Band bottom of a rectangular array of quantum dots with plane group p2mm

A particle in the infinite continuum has H = −∇²/(4π²) + V. The cell is spanned by perpendicular vectors of lengths 1 and 1.5. With centres in fractional coordinates, V = −0.8 in discs of radius 0.15 centred at (1/4, 0) and (3/4, 0); V = −0.8 in discs of radius 0.07 centred at (0, 0.35) and (0, 0.65); and V = 0 elsewhere. Bound its least energy E₀.

Bounds are rounded outwards (lower ones down, upper ones up), and each term in a sum's upper bound is rounded up. Percentage widths come from the printed numbers.

The discs fill f = 2×π×0.15²/1.5 ≈ 0.094248 and 2×π×0.07²/1.5 ≈ 0.020525 of the cell. So ⟨V⟩ ≈ −0.09182, its variance is σ² ≈ 0.06502, and −0.8 ≤ E₀ ≤ −0.0918. Wave vectors are listed in the reciprocal basis, so exp(2πi G·r) is periodic for integers G = (h, j), and |G|² = h² + (4/9)j². The ground state is periodic, and every wave but the constant has kinetic energy t = |G|² ≥ 4/9. Temple's bound fails, since 4/9 − 0.8 doesn't exceed ⟨V⟩. Capping all those t at 4/9 lowers H to 4/9 + V minus 4/9 times the projector on the constant. So E is a lower bound if 4/9 + V − E is positive, with harmonic mean at least 4/9. At E = −0.4469 that mean is 1/(0.094248/(4/9 − 0.3531) + 0.020525/(4/9 − 0.3531) + 0.885227/(4/9 + 0.4469)) ≈ 0.44452.

The Fourier coefficients are V(G) = Σ V f F S, where F = 2J₁(x)/x at x = 2π|G| × radius, and S is the mean of exp(−2πi G·r) over the centres. Let w sum |V(G)|² over a set of equivalent G, so that by Parseval the w total σ². Off the constant, H ≥ t − 0.8, so by the Schur complement any E below −16/45 with Σ w/(t − 0.8 − E) ≤ ⟨V⟩ − E is a lower bound. Try E = −0.3838, with F and w calculated from unrounded values:

G | count | t | x | F | S | w | w/(t − 0.4162) ≤
(0, 1) | 2 | 4/9 | 0.63, 0.29 | 0.951, 0.989 | 1, −0.588 | 0.0077352 | 0.27387
(1, 0) | 2 | 1 | 0.94, 0.44 | 0.893, 0.976 | 0, 1 | 0.0005137 | 0.00088
(1, 1) | 4 | 13/9 | 1.13, 0.53 | 0.848, 0.965 | 0, −0.588 | 0.000347 | 0.00034
(0, 2) | 2 | 16/9 | 1.26, 0.59 | 0.815, 0.958 | 1, −0.309 | 0.006408 | 0.00471
(1, 2) | 4 | 25/9 | 1.57, 0.73 | 0.722, 0.934 | 0, −0.309 | 8.99×10⁻⁵ | 0.00004
(2, 0) | 2 | 4 | 1.88, 0.88 | 0.617, 0.906 | −1, 1 | 0.00200 | 0.00056
(0, 3) | 2 | 4 | 1.88, 0.88 | 0.617, 0.906 | 1, 0.951 | 0.007362 | 0.00206
(2, 1) | 4 | 40/9 | 1.99, 0.93 | 0.581, 0.896 | −1, −0.588 | 0.01102 | 0.00274

The remaining 0.02954, or 45% of σ², has t ≥ 5 and adds at most 0.00645. The total, 0.29165, is under ⟨V⟩ − E ≥ 0.29198, so E₀ ≥ −0.3838, which beats −0.4469.

Now keep all waves below t = Λ, and write [g] for a function's matrix in them. Schur's bound subtracts ([V²] − [V]²)/(Λ − 0.8 − E) from [V]. Capping the kinetic energy at Λ replaces [V] by [1/(Λ + V − E)]⁻¹ − Λ + E, since a positive g is at least [1/g]⁻¹. Either way, E is a lower bound if t plus that matrix has no eigenvalue below E.

waves | Λ | Ritz (upper) | Schur | capped | width/(⟨V⟩ − E₀) | time
1 | 4/9 | −0.09 | −0.52 | −0.45 | 949% | 6 ms
9 | 16/9 | −0.111 | −0.184 | −0.174 | 166% | 6 ms
27 | 52/9 | −0.1257 | −0.1350 | −0.1342 | 22% | 8 ms
65 | 136/9 | −0.1292 | −0.1309 | −0.1309 | 4.5% | 16 ms
199 | 388/9 | −0.12968 | −0.12998 | −0.12998 | 0.79% | 90 ms
599 | 128 | −0.129742 | −0.129808 | −0.129808 | 0.17% | 0.9 s

So −0.129808 ≤ E₀ ≤ −0.129742. The table's percentages take ⟨V⟩ − E₀ as 0.037922. From 65 waves on, the width falls about as Λ^−1.5. The Ritz state has kinetic energy 0.047, and 21% and 1.5% of its weight in the two sets of discs, which fill 9.4% and 2.1%.

Second-order perturbation theory has Σw/t ≈ 0.01740 + 0.00051 + 0.00024 + 0.00360 + 0.00003 + 0.00050 + 0.00184 + 0.00248, plus at most 0.00591. Its energy, in [−0.1244, −0.1184], is provably too high.

At other strengths:

V scaled by | ⟨V⟩ | capped, one wave | E₀ from 199 waves
−1 | 0.0918 | 0.0337 | [0.06954, 0.06968]
0.25 | −0.0230 | −0.0364 | [−0.02491, −0.02488]
1 | −0.0918 | −0.4469 | [−0.12998, −0.12968]
4 | −0.3673 | −2.8136 | [−1.1619, −1.1539]